Is Seidl's plan optimal for four electrons with a softened Coulomb repulsion?

On a continuous line, the unit cells from x = 0 to 10 have constant densities ρ = A 0.1, B 0.15, C 0.15, D 0.2, E 0.3, F 0.45, G 0.65, H 0.95, J 0.65, K 0.4. Pairs at distance d repel with w = 1/√(d² + 6.25). V is the least mean repulsion of any plan, a joint distribution of the 4 positions with density ρ.

Bounds on V are rounded outwards (lower ones down, upper ones up), and percentages come from the printed numbers. Numbers after “at least” are rounded down, and those after “within” up, as is the constant κ.

With ∫xρ = 25.85 and ∫x²ρ ≈ 187.733, the mean d² of a pair is at most (2/3)(187.733 − 668.223/4) ≈ 13.78, which would need a fixed centre of mass. As w is falling and convex in d², V ≥ 1.340.

The running totals of ρ are 0.1, 0.25, 0.4, 0.6, 0.9, 1.35, 2, 2.95, 3.6, 4. Seidl's plan puts particles where they reach t, t + 1, t + 2 and t + 3, for t uniform in (0, 1), moving linearly through
t | positions | repulsion, at the unrounded positions
0 | 0, 5.22, 7, 8.08 | 1.382
0.1 | 1, 5.44, 7.11, 8.23 | 1.443
0.25 | 2, 5.78, 7.26, 8.46 | 1.514
0.35 | 2.67, 6, 7.37, 8.62 | 1.568
0.4 | 3, 6.08, 7.42, 8.69 | 1.595
0.6 | 4, 6.38, 7.63, 9 | 1.680
0.9 | 5, 6.85, 7.95, 9.75 | 1.718
0.95 | 5.11, 6.92, 8, 9.88 | 1.717
1 | 5.22, 7, 8.08, 10 | 1.715
Integrating over t gives V ≤ 1.6045764. The plan would be optimal if w were convex in d, but w is concave below d ≈ 1.77. The tangent at d = 3.19 stays under w down to 0, and using it on that stretch makes w convex and gives V ≥ 1.5663397. The two differ because neighbours come within 1.08.

A plan on cell centres becomes a continuous one, with the same distances, when all particles slide together across their cells. This one gives V ≤ 1.613:
probability | cells | d | repulsion, rounded
0.1 | AFHJ | 5, 7, 8, 2, 3, 1 | 0.1789 + 0.1345 + 0.1193 + 0.3123 + 0.2561 + 0.3714 = 1.3725
0.15 | BFHJ | 4, 6, 7, 2, 3, 1 | 0.2120 + 0.1538 + 0.1345 + 0.3123 + 0.2561 + 0.3714 = 1.4401
0.15 | CGHJ | 4, 5, 6, 1, 2, 1 | 0.2120 + 0.1789 + 0.1538 + 0.3714 + 0.3123 + 0.3714 = 1.5998
0.15 | DGHJ | 3, 4, 5, 1, 2, 1 | 0.2561 + 0.2120 + 0.1789 + 0.3714 + 0.3123 + 0.3714 = 1.7021
0.05 | DGHK | 3, 4, 6, 1, 3, 2 | 0.2561 + 0.2120 + 0.1538 + 0.3714 + 0.2561 + 0.3123 = 1.5617
0.3 | EGHK | 2, 3, 5, 1, 3, 2 | 0.3123 + 0.2561 + 0.1789 + 0.3714 + 0.2561 + 0.3123 = 1.6871
0.05 | FFHK | 0, 2, 4, 2, 4, 2 | 0.4000 + 0.3123 + 0.2120 + 0.3123 + 0.2120 + 0.3123 = 1.7609
0.05 | FFJJ | 0, 3, 3, 3, 3, 0 | 0.4000 + 0.2561 + 0.2561 + 0.2561 + 0.2561 + 0.4000 = 1.8244

For a lower bound, take any plan and round each coordinate up or down at random, independently and without bias, to a mesh of spacing h. That adds a variance of h²/6 on average, so if w″ ≤ κ the repulsion rises by at most κh²/6 for each pair, or κh² in all. Here w″ peaks at d² = 9.375, and κ = 0.013 suffices. Whatever the plan, each cell's weight goes equally to its ends, giving node occupations m. So for any potential u on the nodes, the rounded plan costs at least the mesh bound, Σmu + min(repulsion − Σu), minimized over all their configurations. For h = 1, with an optimal u rounded:
x = 0, 1, 2, 3, 4, 5, 6, 7, 8, 9, 10: m = 0.05, 0.125, 0.15, 0.175, 0.25, 0.375, 0.55, 0.8, 0.8, 0.525, 0.2; u = 0, 0.064, 0.137, 0.231, 0.344, 0.482, 0.56, 0.603, 0.572, 0.462, 0.324
Rounded down, Σmu is 1.8910 and the minimum is −0.2972, with particles at 1, 6, 7 and 9.

Finer meshes, with upper bounds from sliding plans across cells of side h (the best of which stands for V in gap/V), give
h | nodes | mesh bound | κh², rounded up | V ≥ | V ≤ | gap/V | time
1 | 11 | 1.593 | 0.013 | 1.580 | 1.613 | 2.1% | 0.02 s
1/2 | 21 | 1.5995 | 0.0033 | 1.5962 | 1.6053 | 0.57% | 0.02 s
1/4 | 41 | 1.60148 | 0.00082 | 1.60066 | 1.60292 | 0.14% | 0.1 s
1/8 | 81 | 1.60195 | 0.00021 | 1.60174 | 1.60233 | 0.037% | 1 s
1/16 | 161 | 1.602097 | 0.000051 | 1.602046 | 1.602173 | 0.0079% | 17 s

In the finest mesh plan, particles can coincide, and the centre of mass has variance 0.37, against 0.50 in Seidl's. A particle's mean distance to its nearest neighbour, by its cell, is (uncertified)
cell | A | B | C | D | E | F | G | H | J | K
Seidl's plan | 4.83 | 4.11 | 3.44 | 2.73 | 2.12 | 1.63 | 1.21 | 1.19 | 1.21 | 1.66
mesh plan | 4.87 | 4.16 | 3.46 | 2.80 | 2.21 | 1.70 | 1.00 | 0.91 | 0.89 | 2.05

The best of these bounds are 1.602046 ≤ V ≤ 1.602173, so Seidl's plan is too high by at least 0.15%. Changing the range in w = 1/√(d² + s), and taking the better of the mesh h = 1/8 and the bounds from Seidl's plan:
s | V ≥ | V ≤ | Seidl's plan | which is
1 | 2.2935 | 2.2949 | 2.2949 | within 0.062%, but not proved optimal
2.25 | 2.02848 | 2.02939 | 2.02939 | within 0.045%, but not proved optimal
16 | 1.19146 | 1.19168 | 1.19671 | too high by at least 0.42%
56.25 | 0.729159 | 0.729211 | 0.732423 | too high by at least 0.44%